Three lower bounds compared for a quartic-plus-sextic potential on the half-line

(a) A particle on the half-line x > 0, with ψ(0) = 0, has H = −d²/dx² + V with V = 9x⁶ − x⁴ (ħ²/2m = 1). E₀ is its lowest energy. Bound E₀ by a solvable potential, by a factorization and by Temple's inequality.
(b) As in (a), with V = 9x⁶ − 4x⁴.

Bounds are rounded outwards (lower ones down, upper ones up), and energy variances are rounded up. Gaps, percentages and ratios of misses come from the rounded numbers as printed.

(a) Writing ψ = xf(x) makes f a radial function in 3 dimensions, with ∇²f = f″ + 2f′/x and weight x².

The harmonic potential V₀ = 9x² has levels eₙ = 3(4n + 3). Since
  V − V₀ + 31/8 = 9x⁶ − x⁴ − 9x² + 31/8 = 9x²(x² − 2/3)² + 11(x² − 13/22)² + 3/88 ≥ 0
min–max gives E₀ ≥ 9 − 31/8 = 41/8.

For real W(x), integrating ‖f′ + Wf‖² by parts gives H = A†A + U, with A = d/dx + W and U = V + div W − W², where div W = W′ + 2W/x (it is enough to treat f that vanish near x = 0). As A†A ≥ 0, E₀ ≥ inf U, and a number lies under U if the difference can be written with no negative term. With W = kx³ + bx² + ax, U = (9 − k²)x⁶ − 2bkx⁵ − (2ak + b² + 1)x⁴ − 2abx³ + (5k − a²)x² + 4bx + 3a, and inf U is largest near a = 2.79, b = −1.51 and k = 2.94. For W = 74x³/25 − 37x²/25 + 69x/25,
  div W = 74x²/5 − 148x/25 + 207/25 and W² = 5476x⁶/625 − 5476x⁵/625 + 11581x⁴/625 − 5106x³/625 + 4761x²/625
  U = 149x⁶/625 + 5476x⁵/625 − 12206x⁴/625 + 5106x³/625 + 4489x²/625 − 148x/25 + 207/25
  U − 43/6 = (x − 1)²[(x − 5/12)²(149x²/625 + 11783x/1250 + 4008/625) + 7519x²/90000 + 509x/36000] + 4x⁵/375 + 19x⁴/3750 ≥ 0
so E₀ ≥ 43/6 > 7.16.

Let E₁ be the next level. The harmonic potential V₀ = 16x² has levels eₙ = 4(4n + 3). Since
  V − V₀ + 71/8 = 9x⁶ − x⁴ − 16x² + 71/8 = (x² − 5/6)²(9x² + 6) + 8(x² − 49/64)² + 29/1536 ≥ 0
min–max gives E₁ ≥ 28 − 71/8 = 153/8. If E₁ ≥ ρ, then (H − E₀)(H − ρ) ≥ 0, so a state of mean energy η < ρ and variance σ² gives Temple's bounds η − σ²/(ρ − η) ≤ E₀ ≤ η.

For f = φ = e^(−9x²/4), (H − 27/2)f = (9x⁶ − x⁴ − 81x²/4)φ. Averaging over the normalized φ², ⟨xⁿ⁺²⟩/⟨xⁿ⟩ = (n + 3)/9, so ⟨x²⟩ = 1/3, ⟨x⁴⟩ = 5/27, ⟨x⁶⟩ = 35/243, ⟨x⁸⟩ = 35/243, ⟨x¹⁰⟩ = 385/2187 and ⟨x¹²⟩ = 5005/19683. Then
  (f, (H − 27/2)f) = ⟨9x⁶ − x⁴ − 81x²/4⟩ = 35/27 − 5/27 − 27/4 = −203/36
  ‖(H − 27/2)f‖² = ⟨81x¹² − 18x¹⁰ − 727x⁸/2 + 81x⁶/2 + 6561x⁴/16⟩ = 5005/243 − 770/243 − 25445/486 + 35/6 + 1215/16 = 182125/3888
so η = 27/2 − 203/36 = 283/36 and σ² = 182125/3888 − (203/36)² < 15.1. Thus E₀ ≥ 283/36 − 15.1/(153/8 − 283/36) > 6.52.

So 7.16 ≤ E₀ ≤ 7.87, a gap of 9.8% of the zero-point energy (7.25). Numerically (uncertified) E₀ ≈ 7.249. On the same scale the lower bounds 5.12, 7.16 and 6.52 miss it by 29%, 1.2% and 10%, and the upper by 8.6%. Here the factorization comes 0.729/0.089 ≈ 8.2 times closer than Temple's inequality.

(b) The harmonic potential V₀ = 4x² has levels eₙ = 2(4n + 3). Since
  V − V₀ + 2 = 9x⁶ − 4x⁴ − 4x² + 2 = 9x²(x² − 2/3)² + 8(x² − 1/2)² ≥ 0
min–max gives E₀ ≥ 6 − 2 = 4.

With W = kx³ + bx² + ax, U = (9 − k²)x⁶ − 2bkx⁵ − (2ak + b² + 4)x⁴ − 2abx³ + (5k − a²)x² + 4bx + 3a, and inf U is largest near a = 2.56, b = −1.79 and k = 3.00. For W = 3x³ − 37x²/20 + 13x/5,
  div W = 15x² − 37x/5 + 39/5 and W² = 9x⁶ − 111x⁵/10 + 7609x⁴/400 − 481x³/50 + 169x²/25
  U = 111x⁵/10 − 9209x⁴/400 + 481x³/50 + 206x²/25 − 37x/5 + 39/5
  U − 313/50 = (x − 1/2)²[(x − 9/10)²(111x/10 + 23/400) + 8(x − 2793/3200)² + 547/256000] + x/80 + 27/6400 ≥ 0
so E₀ ≥ 313/50 = 6.26.

The harmonic potential V₀ = 16x² has levels eₙ = 4(4n + 3). Since
  V − V₀ + 45/4 = 9x⁶ − 4x⁴ − 16x² + 45/4 = (x² − 1)²(9x² + 5) + 9(x² − 5/6)² ≥ 0
min–max gives E₁ ≥ 28 − 45/4 = 67/4.

For f = φ = e^(−9x²/4), (H − 27/2)f = (9x⁶ − 4x⁴ − 81x²/4)φ. Averaging over the normalized φ², ⟨xⁿ⁺²⟩/⟨xⁿ⟩ = (n + 3)/9, so ⟨x²⟩ = 1/3, ⟨x⁴⟩ = 5/27, ⟨x⁶⟩ = 35/243, ⟨x⁸⟩ = 35/243, ⟨x¹⁰⟩ = 385/2187 and ⟨x¹²⟩ = 5005/19683. Then
  (f, (H − 27/2)f) = ⟨9x⁶ − 4x⁴ − 81x²/4⟩ = 35/27 − 20/27 − 27/4 = −223/36
  ‖(H − 27/2)f‖² = ⟨81x¹² − 72x¹⁰ − 697x⁸/2 + 162x⁶ + 6561x⁴/16⟩ = 5005/243 − 3080/243 − 24395/486 + 70/3 + 1215/16 = 221605/3888
so η = 27/2 − 223/36 = 263/36 and σ² = 221605/3888 − (223/36)² < 18.7. Thus E₀ ≥ 263/36 − 18.7/(67/4 − 263/36) = 4793/900 > 5.32.

So 6.26 ≤ E₀ ≤ 7.31, a gap of 16% of the zero-point energy (6.48). Numerically (uncertified) E₀ ≈ 6.361. On the same scale the lower bounds 4.00, 6.26 and 5.32 miss it by 36%, 1.6% and 16%, and the upper by 15%. Here the factorization comes 1.041/0.101 ≈ 10 times closer than Temple's inequality.